Bounds on Li₂H₂⁶⁺ (cis chain, R = 1.25 bohr) carried over from other molecules

Two electrons move in the continuum around fixed nuclei: H(1), Li(1), Li(2) and H(2) form a chain with bonds R, bond angles of 120° and a dihedral angle of 0°, where R = 1.25. In atomic units Ĥ = h₁ + h₂ + 1/r₁₂, with h = −∇²/2 − 1/r_H(1) − 3/r_Li(1) − 3/r_Li(2) − 1/r_H(2). Energies omit the nuclear repulsion, 2·3/1.25 + 9/1.25 + 2·3/2.165 + 1/2.5 ≈ 15.171. The point group is C2v, with H(1) at (0, −1.25, 0.81), Li(1) at (0, −0.63, −0.27), Li(2) at (0, 0.63, −0.27) and H(2) at (0, 1.25, 0.81). How well do certified results for other charges and sizes bound the energy E of its lowest singlet and triplet, with no new integral?

Bounds are rounded outwards (lower ones down, upper ones up), with L/κ and its weighted sum rounded down and the cost of missing charge up. Percentages come from the printed numbers.

Let another molecule have the certified lower bound L, and fit on some of these centres when enlarged κ times. Scaling gives κT − ΣZ/r + 1/r₁₂ ≥ L/κ with its charges Z, where T is the kinetic energy. Averaging over equivalent placings shares those charges out. From a library of solved molecules of comparable charge and size, a linear program picks some, with weights w that use no more repulsion than Ĥ has (Σw ≤ 1), and leave a share t = 1 − Σwκ ≥ 0 of T. If charges totalling z are missing once w is rounded down, they and tT are bounded like a hydrogenic atom, which costs z²/t for singlets and 5z²/(8t) for triplets. Then E is at least Σ wL/κ less that cost. Each row names a molecule, its charges and the centres that it is put on, and κ is the first two centres' distance here over that in the molecule (rounded up if irrational). The linear program is run with molecules of up to two, three and then four centres, and a run is left out if it closes under a tenth of the remaining gap to the direct upper bound below.

singlets of diatomics | L | κ | Z at H(1) | Z at Li(1) | L/κ | w
Li₂⁴⁺ (3, 3) on H(1), Li(2) | −10.670 | 2.165064/3 ≈ 0.72169 | 1.5 | 1.5 | −14.785 | 0.533
B₂⁸⁺ (5, 5) on Li(1), Li(2) | −34.558 | 1.25/1 = 1.25 | 0 | 5 | −27.647 | 0.4
C₂¹⁰⁺ (6, 6) on H(1), Li(2) | −44.857 | 2.165064/1.25 ≈ 1.73206 | 3 | 3 | −25.899 | 0.065
C₂¹⁰⁺ (6, 6) on H(1), Li(2) | −43.354 | 2.165064/1.5 ≈ 1.44338 | 3 | 3 | −30.037 | 0.001
weighted sum |  | 0.99868805 | 0.9975 | 2.9975 | −20.6527 | 0.999

With z = 2·0.0025 + 2·0.0025 and t = 0.00131195, E ≥ −20.6527 − 0.0763 = −20.7290.

singlets of up to three centres | L | κ | Z at H(1) | Z at Li(1) | L/κ | w
He₃⁴⁺ (2, 2, 2) on H(1), Li(1), Li(2) | −7.411 | 1.25/2 = 0.625 | 1 | 2 | −11.858 | 0.433
Li₃⁷⁺ (3, 3, 3) on H(1), Li(1), Li(2) | −16.065 | 1.25/1.5 = 5/6 | 1.5 | 3 | −19.278 | 0.133
Be₂Li⁹⁺ (4, 4, 3) on Li(1), Li(2), H(2) | −32.680 | 1.25/0.8 = 1.5625 | 1.5 | 4 | −20.916 | 0.244
Be₂⁶⁺ (4, 4) on Li(1), Li(2) | −23.854 | 1.25/1 = 1.25 | 0 | 4 | −19.084 | 0.188
weighted sum |  | 4789/4800 | 0.9985 | 2.993 | −16.3898 | 0.998

With z = 2·0.0015 + 2·0.007 and t = 11/4800, E ≥ −16.3898 − 0.1262 = −16.5160. From above, the library's best singlet trial function for this shape, that of He₂H₂⁴⁺ (1, 2, 2, 1) on H(1), Li(1), Li(2), H(2), with κ = 5/6, has T ≤ 3.535, 1/r₁₂ ≤ 0.830 and Σ1/r ≥ 1.088 at H(1)/H(2) and 2.660 at Li(1)/Li(2), so E ≤ 3.535/(5/6)² + (0.830 − 2·1.088 − 6·2.660)/(5/6) ≤ −15.676.

triplets of diatomics | L | κ | Z at H(1) | Z at Li(1) | L/κ | w
LiHe³⁺ (3, 2) on Li(1), H(2) | −7.841 | 2.165064/3 ≈ 0.72169 | 1 | 1.5 | −10.865 | 0.03
BeLi⁵⁺ (4, 3) on Li(1), H(2) | −14.909 | 2.165064/2.5 ≈ 0.86603 | 1.5 | 2 | −17.216 | 0.646
B₂⁸⁺ (5, 5) on Li(1), Li(2) | −34.001 | 1.25/1 = 1.25 | 0 | 5 | −27.201 | 0.277
C₂¹⁰⁺ (6, 6) on Li(1), Li(2) | −49.728 | 1.25/0.8 = 1.5625 | 0 | 6 | −31.826 | 0.045
weighted sum |  | 0.99766858 | 0.999 | 2.992 | −20.4144 | 0.998

With z = 2·0.001 + 2·0.008 and t = 0.00233142, E ≥ −20.4144 − 0.0869 = −20.5013.

triplets of up to three centres | L | κ | Z at H(1) | Z at Li(1) | L/κ | w
He₃⁴⁺ (2, 2, 2) on H(1), Li(1), Li(2) | −7.241 | 1.25/2 = 0.625 | 1 | 2 | −11.586 | 0.238
Li₃⁷⁺ (3, 3, 3) on H(1), Li(1), Li(2) | −15.716 | 1.25/1.5 = 5/6 | 1.5 | 3 | −18.860 | 0.268
Be₂Li⁹⁺ (4, 4, 3) on Li(1), Li(2), H(2) | −30.391 | 1.25/0.8 = 1.5625 | 1.5 | 4 | −19.451 | 0.238
Li₂⁴⁺ (3, 3) on Li(1), Li(2) | −12.860 | 1.25/1.25 = 1 | 0 | 3 | −12.860 | 0.253
weighted sum |  | 23927/24000 | 0.997 | 2.991 | −15.6949 | 0.997

With z = 2·0.003 + 2·0.009 and t = 73/24000, E ≥ −15.6949 − 0.1184 = −15.8133. From above, the library's best triplet trial function for this shape, that of He₂H₂⁴⁺ (1, 2, 2, 1) on H(1), Li(1), Li(2), H(2), with κ = 5/6, has T ≤ 4.465, 1/r₁₂ ≤ 0.600 and Σ1/r ≥ 1.122 at H(1)/H(2) and 2.699 at Li(1)/Li(2), so E ≤ 4.465/(5/6)² + (0.600 − 2·1.122 − 6·2.699)/(5/6) ≤ −14.976.

Solving this system directly shows the losses. In brackets is each bound's distance from the direct upper bound, relative to the ionization energy (the ion's ground energy, from a separate trial function, less this level's upper bound: −8.632 + 16.026 = 7.394 for ¹A₁, −8.632 + 15.401 = 6.769 for ³B₂):

spin | direct enclosure | direct, without electron repulsion | carried lower bounds | carried upper bound
singlet | [−16.0267944, −16.0267723] | −17.280 (17%) | −20.7290 (64%), −16.5160 (6.6%) | −15.676 (4.7%)
triplet | [−15.40193534, −15.40192542] | −16.223 (12%) | −20.5013 (75%), −15.8133 (6.1%) | −14.976 (6.3%)